Magnetization steps of spins 3/2 on a wheel of 10 with spokes to alternate sites

All 11 sites have spin s = 3/2. H = Σ J Sᵢ·Sⱼ over 15 bonds:
J = 1 on 1–2, 1–10, 1–11, 2–3, 3–4, 3–11, 4–5, 5–6, 5–11, 6–7, 7–8, 7–11, 8–9, 9–10, 9–11
Bound the lowest energy E(S) of each total spin. With M the total Sᶻ, which M are provably the ground state's in H − hM?

Bounds on E(S) are rounded outwards (lower ones down, upper ones up), and the largest ε is rounded up. Gaps, steps and percentages come from the printed numbers.

The polarized state has E(33/2) = 15×2.25 = 33.75. A magnon Σ uᵢS⁻ᵢ lowers this by ε if εuᵢ = Σⱼ J sⱼ(uᵢ − uⱼ). Here Σⱼ J sⱼ is 4.5 on {1,3,5,7,9}, 3 on {2,4,6,8,10} and 7.5 on {11}, which leads to ε(ε² − 15ε + 99/2)(ε⁴ − 15ε³ + (153/2)ε² − (1215/8)ε + 1539/16)² = 0. The largest ε is the top root of ε² − 15ε + 99/2, just under 10.0981. With each spin split into 2s spins 1/2, magnons are bosons whose hard cores and SᶻSᶻ repulsion (J > 0) only raise the energy, so E(33/2 − k) ≥ 33.75 − 10.0981k, and ε is the saturation field.

For S = 11/2, split H − (25/7)M into solvable pieces, whose minima add up to a lower bound. S(A) sums the spins on the sites A, and a ⊗ b → c gives the sizes of two spins and of their sum. M′ is a piece's own M:
  (5/14) S₁·S₂ − (5/7)M′ is least at 3/2 ⊗ 3/2 → 1: (5/14)×(−11/4) − (5/7)×1 = −95/56; likewise S₁·S₁₀, S₂·S₃, S₃·S₄, S₄·S₅, S₅·S₆, S₆·S₇, S₇·S₈, S₈·S₉ and S₉·S₁₀
  (2/7) S₁·S(2,10) − (5/7)M′ is least at 3/2 ⊗ 3 → 3/2: (2/7)×(−6) − (5/7)×(3/2) = −39/14; likewise S₃·S(2,4), S₅·S(4,6), S₇·S(6,8) and S₉·S(8,10)
  (2/7) S₁₁·S(1,3,5,7,9) is least at 3/2 ⊗ 15/2 → 6: (2/7)×(−51/4) = −51/14
  (5/14) S(1,3)·S(2,11) − (5/7)M′ is least at 3 ⊗ 3 → 1: (5/14)×(−11) − (5/7)×1 = −65/14; likewise S(1,9)·S(10,11), S(3,5)·S(4,11), S(5,7)·S(6,11) and S(7,9)·S(8,11)
Bonds in several pieces get their full J: 2×5/14 + 2/7 = 1 on 1–2, 1–11 (and bonds equivalent by symmetry). The pieces' fields total 5×5/7 = 25/7 on every site. The sum is −10×95/56 − 5×39/14 − 51/14 − 5×65/14 = −231/4, so at M = S, E(S) ≥ −231/4 + (25/7)S.

A moment bound minimizes ⟨H⟩ requiring only ⟨O†O⟩ ≥ 0 for spin polynomials O of a given degree (at degree 3, scalars and vectors on connected sites), and that S² acts as S(S+1) in the moments used. From degree 2 it also uses two facts about a sector's lowest state: ⟨[H, Sᵢ·Sⱼ×Sₖ]⟩ = 0, and ⟨[O, [H, O]]⟩ ≥ 0 for O = Σ c Sᵢ·Sⱼ. At S = 11/2 the sizes are 9 (<0.1 s), 189 (0.2 s) and 706 (0.9 s) moments. Certified bounds on E(S), with the pieces retuned for each S:
S | multiplets | magnons ≥ | pieces ≥ | degree 1 ≥ | degree 2 ≥ | degree 3 ≥ | trial ≤
31/2 | 10 | 23.651 | 23.522 | 2.154 | 23.578 | 23.651 | 23.652
29/2 | 55 | 13.553 | 14.240 | −5.333 | 14.507 | 14.682 | 14.691
27/2 | 220 | 3.455 | 5.646 | −12.221 | 6.600 | 6.870 | 6.901
25/2 | 704 | −6.643 | −2.614 | −18.556 | −0.211 | 0.119 | 0.183
23/2 | 1892 | −16.741 | −10.226 | −24.368 | −6.368 | −5.994 | −5.912
21/2 | 4400 | −26.839 | −16.889 | −29.675 | −11.957 | −11.559 | −11.469
19/2 | 9020 | −36.937 | −21.910 | −34.493 | −17.017 | −16.615 | −16.520
17/2 | 16,500 | −47.035 | −26.378 | −38.832 | −21.571 | −21.180 | −21.086
15/2 | 27,148 | −57.133 | −30.791 | −42.699 | −25.631 | −25.266 | −25.174
13/2 | 40,348 | −67.231 | −34.536 | −46.100 | −29.206 | −28.877 | −28.790
11/2 | 54,220 | −77.330 | −38.108 | −49.040 | −32.302 | −32.016 | −31.936
9/2 | 65,680 | −87.428 | −41.250 | −51.523 | −34.920 | −34.681 | −34.610
7/2 | 71,060 | −97.526 | −41.250 | −53.551 | −37.061 | −36.870 | −36.810
5/2 | 67,232 | −107.624 | −41.250 | −55.126 | −38.722 | −38.575 | −38.530
3/2 | 52,844 | −117.722 | −41.250 | −56.251 | −39.870 | −39.779 | −39.765
1/2 | 29,150 | −127.820 | −41.250 | −53.315 | −38.025 | −37.818 | −37.643

Relative to the spectrum's width, about 33.75 + 39.765 = 73.515, the worst gaps to the trial energies are 123% for magnons (at S = 1/2), 9.0% for pieces (at S = 9/2), 29% for degree 1 (at S = 31/2), 0.68% for degree 2 (at S = 19/2) and 0.24% for degree 3 (at S = 1/2).

M = S is lowest wherever its trial energy − hS is below the lower bound − hS′ of every other spin S′. That proves these steps below saturation:
  M = 3/2 between h = 0 and −38.575 + 39.765 = 1.19
  M = 5/2 between h = −38.53 + 39.779 = 1.249 and −36.87 + 38.53 = 1.66
  M = 7/2 between h = −36.81 + 38.575 = 1.765 and −34.681 + 36.81 = 2.129
  M = 9/2 between h = −34.61 + 36.87 = 2.26 and −32.016 + 34.61 = 2.594
  M = 11/2 between h = −31.936 + 34.681 = 2.745 and −28.877 + 31.936 = 3.059
  M = 13/2 between h = −28.79 + 32.016 = 3.226 and −25.266 + 28.79 = 3.524
  M = 15/2 between h = −25.174 + 28.877 = 3.703 and −21.18 + 25.174 = 3.994
  M = 17/2 between h = −21.086 + 25.266 = 4.18 and −16.615 + 21.086 = 4.471
  M = 19/2 between h = −16.52 + 21.18 = 4.66 and −11.559 + 16.52 = 4.961
  M = 21/2 between h = −11.469 + 16.615 = 5.146 and −5.994 + 11.469 = 5.475
  M = 23/2 between h = −5.912 + 11.559 = 5.647 and 0.119 + 5.912 = 6.031
  M = 25/2 between h = 0.183 + 5.994 = 6.177 and 6.87 − 0.183 = 6.687
  M = 27/2 between h = 6.901 − 0.119 = 6.782 and 14.682 − 6.901 = 7.781
  M = 29/2 between h = 14.691 − 6.87 = 7.821 and 23.651 − 14.691 = 8.96
  M = 31/2 between h = 23.652 − 14.682 = 8.97 and 33.75 − 23.652 = 10.098
The widest of these, at 1/11 of the full M, spans 12% of the saturation field. With the upper and lower bounds swapped, the same test shows that S = 1/2 is never lowest at any h ≥ 0. The graph is bipartite, so Lieb–Mattis gives S = 3/2 at h = 0 without any numerics.